CO₄³⁷⁺ as a trigonal bipyramid: a lower bound from the local energy of a combination of Slater functions

An electron moves around these fixed nuclei, with positions (x, y, z) in bohr:
  1: charge 6 at (0.157, 0, 0)
  2: charge 8 at (−0.051, 0.12, 0)
  3: charge 8 at (−0.051, −0.12, 0)
  4: charge 8 at (0.018, 0, 0.197)
  5: charge 8 at (0.018, 0, −0.197)
E is the ground-state energy. In atomic units, without the constant repulsion between the nuclei, H = −∇²/2 + V, where V is the sum over the nuclei of −(charge)/(distance from the nucleus). Write Δ for ∇².
A variational calculation with many Gaussians gives E ≈ −176.9 (computed). The task is to prove a lower bound without a basis set.

Terms that are alike share a coefficient, and are written as sums:
  Σ is over all the nuclei
  Σ_A is over nucleus 1
  Σ_B is over nuclei 2 and 3
  Σ_C is over nuclei 4 and 5
  Σ_K is over the pairs (1, 2) and (1, 3), 0.24 apart
  Σ_L is over the pairs (1, 4) and (1, 5), 0.24 apart
  Σ_M is over the pair (2, 3), 0.24 apart
  Σ_N is over the pairs (2, 4), (2, 5), (3, 4) and (3, 5), 0.24 apart
  Σ_T is over the triple (1, 2, 3)
Inside a sum, a, b and d are the electron's distances from the first, second and third nucleus. So |∇a| = 1 and Δa = 2/a, and c = ∇a·∇b is the cosine of the angle between the directions to the two nuclei. Also r² = x² + y² + z².

For a positive function P, which may have cusps but no kink across a surface, the local energy of φ = P is
  W = Hφ/φ = V − ΔP/(2P).
For any state ψ, integration by parts gives ⟨ψ|H − W|ψ⟩ = ∫|∇ψ − ψ∇φ/φ|²/2 ≥ 0, so E ≥ inf W (Barta's inequality). If P is a linear combination of fixed functions, W ≥ a given bound is one linear constraint on the coefficients for each point, so the best bound comes from linear programs, and needs no integrals. Only a few constraints are active. Adding a multiple of f to P changes W at the rate ((V − W)f − Δf/2)/P. The sum of these rates, weighted by the active constraints' Lagrange multipliers, is the rate at which the best bound starts to change, so it gives the coefficient's sign. The exception is an f that outgrows P far away, as a negative coefficient would then make P negative. Limits are for ε → 0⁺. Where W diverges, the constraint is that its leading coefficient is not negative, and the rates are those of that coefficient. The rates use the printed coefficients. Multipliers and optimized values are only computed. The multipliers add up to 1, apart from those where W diverges, and negligible ones are left out. “Proved” means that P > 0 and W ≥ the bound were verified for all configurations by interval arithmetic on boxes, with 1/r as a coordinate far away, and with each pole bounded through its coefficient. Proved bounds are rounded down, and the gaps and their percentages come from the bounds and E as printed.

Far away, W tends to −k²/2 if P falls off as exp(−kr), so the bound can only approach E if k ≤ √(−2E) ≈ 18.8. Start with equal orbitals on all the nuclei, P = Σ(exp(−16a)). At a nucleus, W has a pole with coefficient 16/P minus the charge. For one nucleus of each kind:
  nucleus 1: P ≈ 1.085, coefficient 8.747
  nucleus 2: P ≈ 1.085, coefficient 6.747
  nucleus 4: P ≈ 1.065, coefficient 7.023
No pole is negative, and E ≥ −261 is proved, which leaves a gap of 84 to the computed E. W is lowest at (0.01, 0, 0), 0.13 from nuclei 2 and 3, which is constraint (1).

Each new term comes from a scan of simple ones, with exponents and constants sized from the variational calculation. Every candidate in turn is added, with all the coefficients roughly optimized, and is set aside if that fails or makes them very large. One of the rest is picked by how close its bound comes to the computed E, with a penalty for a long formula. The other candidates shown are sampled afterwards, favouring those that gain, but leaving out any that beat it or nearly tie. Pairs of the candidates shown are tried too, though some may be skipped. A pair is kept only if it looks clearly better than those tried that include the term picked and have no tiny coefficient. The search also tries dropping a term that it added earlier. These tries are reported only when they are adopted.

Round 1. About 130 candidates are tried for a term βf, including these:
  f = Σ_L((b² − a²) exp(−40b)), Δf = Σ_L((80a²/b − 240b − 1600a² + 160ac + 1600b²) exp(−40b)).
  f = Σ_C(a² exp(−40a)), Δf = Σ_C((6 − 240a + 1600a²) exp(−40a)).
  f = exp(−16√(0.05 + r²)), Δf = (256r²/(0.05 + r²) + 16r²/((0.05 + r²)√(0.05 + r²)) − 48/√(0.05 + r²)) exp(−16√(0.05 + r²)).
  f = Σ_K((a − b) exp(−16a)), Δf = Σ_K((2/a − 2/b − 64 + 32b/a + 256a − 256b + 32c) exp(−16a)).
  f = Σ_L((b² − a²) exp(−30b)), Δf = Σ_L((60a²/b − 180b − 900a² + 120ac + 900b²) exp(−30b)).
With all the coefficients optimized again:
  f | rate at (1) | best β | bound
  Σ_L((b² − a²) exp(−40b)) | 0.0097 | no gain (meaning under about 1% of what is left to gain)
  Σ_C(a² exp(−40a)) | −0.018 | −270 | −255
  exp(−16√(0.05 + r²)) | 8.5 | 31 | −202
  Σ_K((a − b) exp(−16a)) | 11 | 1.4 | −249
  Σ_L((b² − a²) exp(−30b)) | 0.087 | no gain
Keep exp(−16√(0.05 + r²)), so that P = Σ(exp(−16a)) + β exp(−16√(0.05 + r²)).
With β = 30, E ≥ −203 is proved, which leaves a gap of 26.
At the optimum, the active constraint is:
  (1) (0.019, 0, 0.127), 0.070 from nucleus 4: multiplier 1

Round 2. About 130 candidates are tried for a term γf, including these:
  f = Σ_M(ab exp(−8a − 8b)), Δf = Σ_M((2a/b + 2b/a − 16a(2 + c) − 16b(2 + c) + 2c + 128ab(1 + c)) exp(−8a − 8b)). It outgrows P far away, so γ ≥ 0.
  f = Σ_N(exp(−8a − 8b)/(a + b)), Δf = Σ_N((−16/(a(a + b)) − 16/(b(a + b)) + 128(1 + c)/(a + b) − 2/(a(a + b)²) − 2/(b(a + b)²) + 32(1 + c)/(a + b)² + 4(1 + c)/(a + b)³) exp(−8a − 8b)).
  f = Σ_K(exp(−16b)/(0.5 + a)), Δf = Σ_K((−32/(b(0.5 + a)) + 256/(0.5 + a) − 2/(a(0.5 + a)²) + 32c/(0.5 + a)² + 2/(0.5 + a)³) exp(−16b)).
  f = Σ_B(exp(−16a)), Δf = Σ_B((256 − 32/a) exp(−16a)).
  f = Σ_K(exp(−16b)/(0.1 + a)), Δf = Σ_K((−32/(b(0.1 + a)) + 256/(0.1 + a) − 2/(a(0.1 + a)²) + 32c/(0.1 + a)² + 2/(0.1 + a)³) exp(−16b)).
  f = Σ_N(exp(−8a − 8b)), Δf = Σ_N((−16/a − 16/b + 128 + 128c) exp(−8a − 8b)).
With all the coefficients optimized again:
  f | rate at (1) | best γ | bound
  Σ_M(ab exp(−8a − 8b)) | −0.010 | no gain
  Σ_N(exp(−8a − 8b)/(a + b)) | 120 | 0.27 | −195.5
  Σ_K(exp(−16b)/(0.5 + a)) | −14 | −0.069 | −201.3
  Σ_B(exp(−16a)) | −9.9 | −0.13 | −201.1
  Σ_K(exp(−16b)/(0.1 + a)) | −36 | −0.023 | −201.4
  Σ_N(exp(−8a − 8b)) | 18 | 1.2 | −194.8
Keep Σ_N(exp(−8a − 8b)), so that P = Σ(exp(−16a)) + β exp(−16√(0.05 + r²)) + γ Σ_N(exp(−8a − 8b)).
With γ = 1.2 and β = 28, E ≥ −194.9 is proved, which leaves a gap of 18.
At the optimum, the active constraints are:
  (1) (−0.029, 0.073, 0), 0.052 from nucleus 2: multiplier 0.59
  (2) (0.1, 0, 0.08), 0.098 from nucleus 1: multiplier 0.35
  (3) (0.09, 0, 0), 0.067 from nucleus 1: multiplier 0.06

Round 3. About 130 candidates are tried for a term δf, including these:
  f = Σ_C(exp(−30a)), Δf = Σ_C((900 − 60/a) exp(−30a)).
  f = Σ_N(a exp(−16b)), Δf = Σ_N((2/a − 32a/b + 256a − 32c) exp(−16b)). It outgrows P far away, so δ ≥ 0.
  f = Σ_B(a³ exp(−16a)), Δf = Σ_B((12a − 128a² + 256a³) exp(−16a)). It outgrows P far away, so δ ≥ 0.
  f = Σ_T(exp(−5.4a − 5.4b − 5.4d)).
  f = Σ_M((a − b) exp(−16a) + (b − a) exp(−16b)), Δf = Σ_M((2/a − 2/b − 64 + 32b/a + 256a − 256b + 32c) exp(−16a) + (−2/a + 2/b − 64 + 32a/b − 256a + 256b + 32c) exp(−16b)).
  f = Σ_M((a + b) exp(−8a − 8b)), Δf = Σ_M((2/a + 2/b − 64 − 16a/b − 16b/a + 128a + 128b − 32c + 128ac + 128bc) exp(−8a − 8b)). It outgrows P far away, so δ ≥ 0.
  f = Σ_K(exp(−8a − 8b)), Δf = Σ_K((−16/a − 16/b + 128 + 128c) exp(−8a − 8b)).
With all the coefficients optimized again:
  f | rates at (1), (2), (3) | weighted sum | best δ | bound
  Σ_C(exp(−30a)) | −0.82, −3.6, −1.0 | −1.8 | −0.26 | −194.4
  Σ_N(a exp(−16b)) | −2.6, −2.7, −2.3 | −2.6 | no gain
  Σ_B(a³ exp(−16a)) | −0.060, 0.0089, −0.0076 | −0.033 | no gain
  Σ_T(exp(−5.4a − 5.4b − 5.4d)) | 2.8, 1.9, 5.5 | 2.6 | 4.7 | −191.9
  Σ_M((a − b) exp(−16a) + (b − a) exp(−16b)) | 1.9, 0.72, 1.1 | 1.4 | 0.44 | −194.5
  Σ_M((a + b) exp(−8a − 8b)) | −0.18, −0.11, −0.36 | −0.17 | no gain
  Σ_K(exp(−8a − 8b)) | 3.2, 6.0, 18 | 5.1 | 1.8 | −192.8
Keep Σ_T(exp(−5.4a − 5.4b − 5.4d)), so that P = Σ(exp(−16a)) + β exp(−16√(0.05 + r²)) + γ Σ_N(exp(−8a − 8b)) + δ Σ_T(exp(−5.4a − 5.4b − 5.4d)).
With δ = 5, γ = 3 and β = 33, E ≥ −192 is proved, which leaves a gap of 15.
At the optimum, the active constraints are:
  (1) (0.11, 0, 0.12), 0.12 from nucleus 4: multiplier 0.86
  (2) (−0.06, 0.09, 0), 0.031 from nucleus 2: multiplier 0.14

Round 4. So far k = 16. Try other values in P = Σ(exp(−ka)) + β exp(−k√(0.05 + r²)) + γ Σ_N(exp(−0.5ka − 0.5kb)) + δ Σ_T(exp(−ka/3 − kb/3 − kd/3)), with k/3 rounded up to two digits, optimizing the coefficients for each:
  k = 13: −194.8
  k = 15: −191.4
  k = 16: −191.9
  k = 17: −193.4
  k = 18: −196.2
Keep k = 15, so that P = Σ(exp(−15a)) + β exp(−15√(0.05 + r²)) + γ Σ_N(exp(−7.5a − 7.5b)) + δ Σ_T(exp(−5a − 5b − 5d)).
With δ = 7, γ = 3 and β = 13, E ≥ −191.5 is proved, which leaves a gap of 15.
At the optimum, the active constraints are:
  (1) (0.09, 0, 0.11), 0.11 from nucleus 4: multiplier 0.91
  (2) (−0.065, 0.103, 0), 0.022 from nucleus 2: multiplier 0.09

Round 5. About 130 candidates are tried for a term ηf, including these:
  f = Σ_A(a exp(−15a)), Δf = Σ_A((2/a − 60 + 225a) exp(−15a)). It outgrows P far away, so η ≥ 0.
  f = Σ_L(exp(−15a − 15b)), Δf = Σ_L((−30/a − 30/b + 450 + 450c) exp(−15a − 15b)).
  f = Σ_L(exp(−15b)/(0.1 + a)), Δf = Σ_L((−30/(b(0.1 + a)) + 225/(0.1 + a) − 2/(a(0.1 + a)²) + 30c/(0.1 + a)² + 2/(0.1 + a)³) exp(−15b)).
  f = Σ_A(a² exp(−15a)), Δf = Σ_A((6 − 90a + 225a²) exp(−15a)). It outgrows P far away, so η ≥ 0.
  f = Σ_N((b − a) exp(−15b)), Δf = Σ_N((−2/a + 2/b − 60 + 30a/b − 225a + 225b + 30c) exp(−15b)).
  f = Σ_L(ab exp(−7.5a − 7.5b)), Δf = Σ_L((2a/b + 2b/a − 15a(2 + c) − 15b(2 + c) + 2c + 112.5ab(1 + c)) exp(−7.5a − 7.5b)). It outgrows P far away, so η ≥ 0.
  f = Σ_N((a + b)² exp(−7.5a − 7.5b)), Δf = Σ_N((4(a + b)/a − 15(a + b)²/a + 4(a + b)/b − 15(a + b)²/b + 4(1 + c) − 60(1 + c)(a + b) + 112.5(1 + c)(a + b)²) exp(−7.5a − 7.5b)). It outgrows P far away, so η ≥ 0.
With all the coefficients optimized again:
  f | rates at (1), (2) | weighted sum | best η | bound
  Σ_A(a exp(−15a)) | 0.38, −0.69 | 0.28 | 4.5 | −190.2
  Σ_L(exp(−15a − 15b)) | 3.3, −0.27 | 3.0 | 3.8 | −184.9
  Σ_L(exp(−15b)/(0.1 + a)) | 32, −22 | 27 | 0.24 | −186.3
  Σ_A(a² exp(−15a)) | 0.043, −0.15 | 0.026 | 34 | −190.6
  Σ_N((b − a) exp(−15b)) | 2.3, −0.28 | 2.1 | 0.57 | −190.3
  Σ_L(ab exp(−7.5a − 7.5b)) | 0.051, −0.31 | 0.019 | 33 | −190.9
  Σ_N((a + b)² exp(−7.5a − 7.5b)) | 0.062, −3.3 | −0.24 | no gain
Keep Σ_L(exp(−15a − 15b)), so that P = Σ(exp(−15a)) + β exp(−15√(0.05 + r²)) + γ Σ_N(exp(−7.5a − 7.5b)) + δ Σ_T(exp(−5a − 5b − 5d)) + η Σ_L(exp(−15a − 15b)).
With η = 4, δ = 10, γ = 2.4 and β = 3, E ≥ −185.1 is proved, which leaves a gap of 8.2.
At the optimum, the active constraints are:
  (1) (−0.11, 0.08, 0), 0.071 from nucleus 2: multiplier 0.78
  (2) (0.01, 0, 0.1), 0.097 from nucleus 4: multiplier 0.22

Round 6. The term exp(−15√(0.05 + r²)) now adds little, as the others alone can reach −184.9.
Drop it, so that P = Σ(exp(−15a)) + γ Σ_N(exp(−7.5a − 7.5b)) + δ Σ_T(exp(−5a − 5b − 5d)) + η Σ_L(exp(−15a − 15b)).
With η = 4, δ = 12 and γ = 2.6, E ≥ −185.1 is proved, which leaves a gap of 8.2.
At the optimum, the active constraints are:
  (1) (−0.11, 0.08, 0), 0.071 from nucleus 2: multiplier 0.78
  (2) (0.01, 0, 0.1), 0.097 from nucleus 4: multiplier 0.22

Round 7. About 130 candidates are tried for a term βf, including these:
  f = Σ_B(a² exp(−40a)), Δf = Σ_B((6 − 240a + 1600a²) exp(−40a)).
  f = Σ_K(exp(−15a − 15b)), Δf = Σ_K((−30/a − 30/b + 450 + 450c) exp(−15a − 15b)).
  f = Σ_L((a − b)² exp(−7.5a − 7.5b)), Δf = Σ_L((4(a − b)/a − 15(a − b)²/a − 4(a − b)/b − 15(a − b)²/b + 4(1 − c) + 112.5(1 + c)(a − b)²) exp(−7.5a − 7.5b)).
  f = Σ_K(exp(−15a − 7.5b)), Δf = Σ_K((−30/a − 15/b + 281.25 + 225c) exp(−15a − 7.5b)).
  f = r² exp(−15√(0.02 + r²)), Δf = (6 + 225r⁴/(0.02 + r²) + 15r⁴/((0.02 + r²)√(0.02 + r²)) − 105r²/√(0.02 + r²)) exp(−15√(0.02 + r²)). It outgrows P far away, so β ≥ 0.
  f = exp(−15√(0.02 + r²)), Δf = (225r²/(0.02 + r²) + 15r²/((0.02 + r²)√(0.02 + r²)) − 45/√(0.02 + r²)) exp(−15√(0.02 + r²)).
With all the coefficients optimized again:
  f | rates at (1), (2) | weighted sum | best β | bound
  Σ_B(a² exp(−40a)) | 0.037, −0.0072 | 0.027 | 20 | −184.4
  Σ_K(exp(−15a − 15b)) | −0.54, −0.54 | −0.54 | −2.4 | −183.6
  Σ_L((a − b)² exp(−7.5a − 7.5b)) | −0.018, −0.12 | −0.040 | −21 | −184.2
  Σ_K(exp(−15a − 7.5b)) | −0.80, −1.2 | −0.89 | −1.4 | −183.8
  r² exp(−15√(0.02 + r²)) | −0.010, −0.032 | −0.015 | no gain
  exp(−15√(0.02 + r²)) | −0.27, 0.77 | −0.041 | no gain
Keep Σ_K(exp(−15a − 15b)), so that P = Σ(exp(−15a)) + γ Σ_N(exp(−7.5a − 7.5b)) + δ Σ_T(exp(−5a − 5b − 5d)) + η Σ_L(exp(−15a − 15b)) + β Σ_K(exp(−15a − 15b)).
With β = −2.4, η = 3.5, δ = 12 and γ = 2.7, E ≥ −183.7 is proved, which leaves a gap of 6.8.

So far, P = Σ(exp(−15a)) + 2.7 Σ_N(exp(−7.5a − 7.5b)) + 12 Σ_T(exp(−5a − 5b − 5d)) + 3.5 Σ_L(exp(−15a − 15b)) − 2.4 Σ_K(exp(−15a − 15b))
gives E ≥ −183.7. The gap is 3.8% of the binding energy, −E.

The search went further. Those steps are left out, as each gained little or was not proved, but they did lead to a better bound. The best one proved is E ≥ −183, which leaves a gap of 6.1, and comes from
  P = Σ(exp(−15a)) + 2.5 Σ_N(exp(−7.5a − 7.5b)) + 12 Σ_T(exp(−5a − 5b − 5d)) + 3 Σ_L(exp(−15a − 15b)) − 2.6 Σ_K(exp(−15a − 15b)) − 17 Σ_L((a − b)² exp(−7.5a − 7.5b)).